Anticommuting sets for the Ising model in a tilted field on a star with three arms

Each site has a spin ½ with Pauli matrices X, Y, Z, and a string is a product of these. Enclose the lowest eigenvalue E₀ of
  (a) H = −3Z₁Z₂ − 3Z₁Z₃ − 3Z₁Z₄ − 3X₁ − 3X₂ − 3X₃ − 3X₄ − Z₁ − 2Z₂ − 2Z₃ − 2Z₄
  (b) H = −2Z₁Z₂ − 2Z₁Z₃ − 2Z₁Z₄ − 2X₁ − X₂ − X₃ − 2X₄ − Z₁ − Z₂ − 2Z₃ − Z₄

Bounds are rounded outwards (lower ones down, upper ones up). Percentages come from the rounded numbers as printed.

(a) Giving each term its own lowest eigenvalue, E₀ ≥ −28. These terms anticommute:
  Z₁Z₂ with X₁, X₂
  Z₁Z₃ with X₁, X₃
  Z₁Z₄ with X₁, X₄
  X₁ with Z₁
  X₂ with Z₂
  X₃ with Z₃
  X₄ with Z₄
A sum Σ aP of mutually anticommuting strings squares to Σ a², so it is at least −√(Σ a²). Splitting the terms into such groups,
  −3X₁ − 3Z₁Z₂ ≥ −√(9 + 9) = −3√2
  −3X₂ − 2Z₂ ≥ −√(9 + 4) = −√13
  −3X₃ − 3Z₁Z₃ ≥ −√(9 + 9) = −3√2
  −3X₄ − 3Z₁Z₄ ≥ −√(9 + 9) = −3√2
  −Z₁ − 2Z₃ − 2Z₄ ≥ −5 (term by term)
and E₀ ≥ −5 − 9√2 − √13 ≥ −21.3335.

Putting a = ⟨P⟩ gives Σ⟨P⟩² ≤ 1 on any such set. These inequalities can be added with weights, even where the sets overlap. The weighted sets
  1 × {X₁, Z₁}
  2 × {X₂, Z₂}
  1 × {Z₁Z₂, X₁}
  2 × {Z₁Z₂, X₂}
  2 × {X₃, Z₃}
  1 × {Z₁Z₃, X₁}
  2 × {Z₁Z₃, X₃}
  2 × {X₄, Z₄}
  1 × {Z₁Z₄, X₁}
  2 × {Z₁Z₄, X₄}
add up to 3⟨Z₁Z₂⟩² + 3⟨Z₁Z₃⟩² + 3⟨Z₁Z₄⟩² + 4⟨X₁⟩² + 4⟨X₂⟩² + 4⟨X₃⟩² + 4⟨X₄⟩² + ⟨Z₁⟩² + 2⟨Z₂⟩² + 2⟨Z₃⟩² + 2⟨Z₄⟩² ≤ 16. By Cauchy–Schwarz, with each squared coupling divided by its coefficient in that sum,
  ⟨H⟩² ≤ 16·(9/3 + 9/3 + 9/3 + 9/4 + 9/4 + 9/4 + 9/4 + 1 + 4/2 + 4/2 + 4/2) = 400,
so E₀ ≥ −20.

For an upper bound, take these blocks side by side (unnormalized, with Z = 1 on ↑):
  6|↑⟩ + |↓⟩ on site 1, with ⟨X₁⟩ = 12/37, ⟨Z₁⟩ = 35/37
  3|↑⟩ + |↓⟩ on site 2, with ⟨X₂⟩ = 3/5, ⟨Z₂⟩ = 4/5
  3|↑⟩ + |↓⟩ on site 3, with ⟨X₃⟩ = 3/5, ⟨Z₃⟩ = 4/5
  3|↑⟩ + |↓⟩ on site 4, with ⟨X₄⟩ = 3/5, ⟨Z₄⟩ = 4/5
A term's mean is the product of its parts' means in the blocks. This gives ⟨H⟩ = −3·(35/37)·(4/5) − 3·(35/37)·(4/5) − 3·(35/37)·(4/5) − 3·(12/37) − 3·(3/5) − 3·(3/5) − 3·(3/5) − 35/37 − 2·(4/5) − 2·(4/5) − 2·(4/5) = −3502/185 ≤ −18.9297.

Hence −20 ≤ E₀ ≤ −18.9297, a gap of 5.7% of the trial energy's depth below the spectrum's mean (at 0). Numerically (uncertified) E₀ ≈ −19.0461, so the lower bound has 89% of the slack. In the numerical ground state the sets have Σ⟨P⟩² ≈ 0.99, 1.00, 0.76, 0.92, 1.00, 0.76, 0.92, 1.00, 0.76, 0.92. Equality in the bound would need, among other things, ⟨X₁⟩ ≈ 0.60, ⟨X₂⟩ ≈ 0.60 and ⟨X₃⟩ ≈ 0.60, where that state has 0.36, 0.54 and 0.54.

(b) Term by term, E₀ ≥ −17. Grouping the terms,
  −2X₁ − 2Z₁Z₃ ≥ −√(4 + 4) = −2√2
  −X₂ − 2Z₁Z₂ ≥ −√(1 + 4) = −√5
  −X₃ − 2Z₃ ≥ −√(1 + 4) = −√5
  −2X₄ − 2Z₁Z₄ ≥ −√(4 + 4) = −2√2
  −Z₁ − Z₂ − Z₄ ≥ −3 (term by term)
and E₀ ≥ −3 − 4√2 − 2√5 ≥ −13.1290.

The weighted sets
  1 × {X₁, Z₁}
  1 × {X₂, Z₂}
  1 × {Z₁Z₂, X₁}
  1 × {Z₁Z₂, X₂}
  2 × {X₃, Z₃}
  2 × {Z₁Z₃, X₁}
  1 × {X₄, Z₄}
  2 × {Z₁Z₄, X₄}
add up to 2⟨Z₁Z₂⟩² + 2⟨Z₁Z₃⟩² + 2⟨Z₁Z₄⟩² + 4⟨X₁⟩² + 2⟨X₂⟩² + 2⟨X₃⟩² + 3⟨X₄⟩² + ⟨Z₁⟩² + ⟨Z₂⟩² + 2⟨Z₃⟩² + ⟨Z₄⟩² ≤ 11. By Cauchy–Schwarz,
  ⟨H⟩² ≤ 11·(4/2 + 4/2 + 4/2 + 4/4 + 1/2 + 1/2 + 4/3 + 1 + 1 + 4/2 + 1) = 473/3,
so E₀ ≥ −12.5566.

For an upper bound, take these blocks side by side:
  7|↑↑⟩ + |↑↓⟩ + |↓↑⟩ on sites 1 and 3, with ⟨X₁⟩ = ⟨X₃⟩ = 14/51, ⟨Z₁⟩ = ⟨Z₃⟩ = 49/51, ⟨Z₁Z₃⟩ = 47/51
  5|↑⟩ + |↓⟩ on site 2, with ⟨X₂⟩ = 5/13, ⟨Z₂⟩ = 12/13
  3|↑⟩ + |↓⟩ on site 4, with ⟨X₄⟩ = 3/5, ⟨Z₄⟩ = 4/5
This gives ⟨H⟩ = −2·(49/51)·(12/13) − 2·(47/51) − 2·(49/51)·(4/5) − 2·(14/51) − 5/13 − 14/51 − 2·(3/5) − 49/51 − 12/13 − 2·(49/51) − 4/5 ≤ −12.1677.

Hence −12.5566 ≤ E₀ ≤ −12.1677, a gap of 3.2% of the trial energy's depth below the spectrum's mean (at 0). Numerically E₀ ≈ −12.2057, so the lower bound has 90% of the slack. In the ground state the sets have Σ⟨P⟩² ≈ 1.00, 1.00, 0.90, 0.92, 1.00, 0.94, 1.00, 0.95. Equality in the bound would need, among other things, ⟨X₁⟩ ≈ 0.44, ⟨X₃⟩ ≈ 0.44 and ⟨Z₁Z₄⟩ ≈ 0.88, where that state has 0.31, 0.25 and 0.79.